An expectation value from energy bounds for a three-term power-law potential on the half-line

(a) A particle on the half-line x > 0, with ψ(0) = 0, has H = −d²/dx² + V with V = x⁴/2 − 16/x + 6/x² (ħ²/2m = 1). E₀ is its lowest energy. Enclose ⟨1/x⟩₀, the average in the eigenstate of energy E₀.
(b) As in (a), with V = 2x⁴ − 16/x + 6/x².
(c) As in (a), with V = 4x⁴ − 16/x + 6/x².

Bounds are rounded outwards (lower ones down, upper ones up). Gaps and percentages come from the rounded numbers as printed.

(a) Writing ψ = xf(x) makes f a radial function in 3 dimensions, with ∇²f = f″ + 2f′/x and weight x².

If H + λO ≥ e, then E₀ + λ⟨O⟩₀ ≥ e. With an upper bound on E₀, each sign of λ bounds ⟨O⟩₀ from one side. Here O = 1/x. The state f = x² e^(−ax) has ⟨xⁿ⁺¹⟩/⟨xⁿ⟩ = (n + 7)/(2a), and kinetic energy a²/5. So ⟨H⟩ = a²/5 + 315/(2a⁴) − 16a/3 + 4a²/5, which has a minimum near a = 3.38, and a = 7/2 gives E₀ ≤ 49/20 + 360/343 − 56/3 + 49/5 = −22091/4116 < −5.36. That decimal is used below.

For real W(x), integrating ‖f′ + Wf‖² by parts gives H = A†A + U, with A = d/dx + W and U = V + div W − W², where div W = W′ + 2W/x (it is enough to treat f that vanish near x = 0). As A†A ≥ 0, H ≥ inf U, and a number lies under U if the difference can be written with no negative term.

With λ = 4, V becomes x⁴/2 − 12/x + 6/x². For W = 9x/5 − 11/(10x),
  div W = 27/5 − 11/(10x²) and W² = 81x²/25 − 99/25 + 121/(100x²)
  U = x⁴/2 − 81x²/25 + 234/25 − 12/x + 369/(100x²)
  x²(U + 177/100) = x⁶/2 − 81x⁴/25 + 1113x²/100 − 12x + 369/100 = (x − 3/4)²[x(x − 3/2)²(x/2 + 9/4) + (2583/800)(x − 807/574)² + 461/57400] + (5687/89600)(x − 27/22)² ≥ 0
so H + 4O ≥ −177/100 = −1.77. Hence ⟨O⟩₀ ≥ (−177/100 + 5.36)/4 = 359/400 > 0.897.

With λ = −4, V becomes x⁴/2 − 20/x + 6/x². For W = 7/2 − 2/x,
  div W = 7/x − 2/x² and W² = 49/4 − 14/x + 4/x²
  U = x⁴/2 − 49/4 + 1/x
  x(U + 217/20) = x⁵/2 − 7x/5 + 1 = (x − 4/5)²(x³/2 + 4x²/5 + 24x/25 + 3/125) + (x − 247/250)² + 531/62500 ≥ 0
so H − 4O ≥ −217/20 = −10.85. Hence ⟨O⟩₀ ≤ (−217/20 + 5.36)/(−4) = 549/400 < 1.373.

So 0.897 ≤ ⟨1/x⟩₀ ≤ 1.373, a gap of 110% of the observable's standard deviation (0.432). Numerically (uncertified) ⟨1/x⟩₀ ≈ 1.0821. On the same scale the lower bound misses it by 43%, and the upper by 67%.

(b) The state f = x² e^(−a²x²/2) has ⟨xⁿ⁺²⟩/⟨xⁿ⟩ = (n + 7)/(2a²) and ⟨x⟩ = 16/(5√π·a), and kinetic energy 11a²/10. So ⟨H⟩ = 11a²/10 + 63/(2a⁴) − 256a/(15√π) + 12a²/5, which has a minimum near a = 1.97, and a = 2 gives E₀ ≤ 22/5 + 63/32 − 512/(15√π) + 48/5 < −3.28. That decimal is used below.

With λ = 5, V becomes 2x⁴ − 11/x + 6/x². For W = 83x/30 − 22/(15x),
  div W = 83/10 − 22/(15x²) and W² = 6889x²/900 − 1826/225 + 484/(225x²)
  U = 2x⁴ − 6889x²/900 + 7387/450 − 11/x + 536/(225x²)
  x²(U − 2) = 2x⁶ − 6889x⁴/900 + 6487x²/450 − 11x + 536/225 = (x − 1/2)²[(x − 7/6)²(2x² + 20x/3 + 2893/450) + (1/4)(x − 131/90)² + 101/9180] + (11/1275)(x − 21/8)² ≥ 0
so H + 5O ≥ 2. Hence ⟨O⟩₀ ≥ (2 + 3.28)/5 = 132/125 = 1.056.

With λ = −5, V becomes 2x⁴ − 21/x + 6/x². For W = 7x²/8 + 55/16 − 31/(16x),
  div W = 7x/2 + 55/(8x) − 31/(16x²) and W² = 49x⁴/64 + 385x²/64 − 217x/64 + 3025/256 − 1705/(128x) + 961/(256x²)
  U = 79x⁴/64 − 385x²/64 + 441x/64 − 3025/256 − 103/(128x) + 79/(256x²)
  x²(U + 327/32) = 79x⁶/64 − 385x⁴/64 + 441x³/64 − 409x²/256 − 103x/128 + 79/256 = (x − 1)²[(x − 1/2)²(79x²/64 + 237x/64 + 1337/1280) + (3/80)(x − 9/8)²] + x/64 ≥ 0
so H − 5O ≥ −327/32 > −10.219. Hence ⟨O⟩₀ ≤ (−327/32 + 3.28)/(−5) = 5551/4000 < 1.388.

So 1.056 ≤ ⟨1/x⟩₀ ≤ 1.388, a gap of 70% of the observable's standard deviation (0.471). Numerically (uncertified) ⟨1/x⟩₀ ≈ 1.2397. On the same scale the lower bound misses it by 39%, and the upper by 31%.

(c) The state f = x² e^(−a²x²/2) has ⟨xⁿ⁺²⟩/⟨xⁿ⟩ = (n + 7)/(2a²) and ⟨x⟩ = 16/(5√π·a), and kinetic energy 11a²/10. So ⟨H⟩ = 11a²/10 + 63/a⁴ − 256a/(15√π) + 12a²/5, which has a minimum near a = 2.15, and a = 9/4 gives E₀ ≤ 891/160 + 1792/729 − 192/(5√π) + 243/20 < −1.48. That decimal is used below.

With λ = 6, V becomes 4x⁴ − 10/x + 6/x². For W = 10x/3 − 19/(12x),
  div W = 10 − 19/(12x²) and W² = 100x²/9 − 95/9 + 361/(144x²)
  U = 4x⁴ − 100x²/9 + 185/9 − 10/x + 275/(144x²)
  x²(U − 16/3) = 4x⁶ − 100x⁴/9 + 137x²/9 − 10x + 275/144 = (x − 1)²[(x − 1/2)²(4x² + 12x + 43/9) + (64/9)(x − 5/16)²] + 1/48 ≥ 0
so H + 6O ≥ 16/3 > 5.333. Hence ⟨O⟩₀ ≥ (16/3 + 1.48)/6 = 511/450 > 1.135.

With λ = −6, V becomes 4x⁴ − 22/x + 6/x². For W = 31x/8 − 3/(4x),
  div W = 93/8 − 3/(4x²) and W² = 961x²/64 − 93/16 + 9/(16x²)
  U = 4x⁴ − 961x²/64 + 279/16 − 22/x + 75/(16x²)
  x²(U + 1449/128) = 4x⁶ − 961x⁴/64 + 3681x²/128 − 22x + 75/16 = (x − 1/2)²[x(x − 5/4)²(4x + 14) + (1071/64)(x − 319/306)² + 685/1224] + 1/1024 ≥ 0
so H − 6O ≥ −1449/128 > −11.321. Hence ⟨O⟩₀ ≤ (−1449/128 + 1.48)/(−6) = 31489/19200 < 1.641.

So 1.135 ≤ ⟨1/x⟩₀ ≤ 1.641, a gap of 102% of the observable's standard deviation (0.498). Numerically (uncertified) ⟨1/x⟩₀ ≈ 1.3413. On the same scale the lower bound misses it by 41%, and the upper by 60%.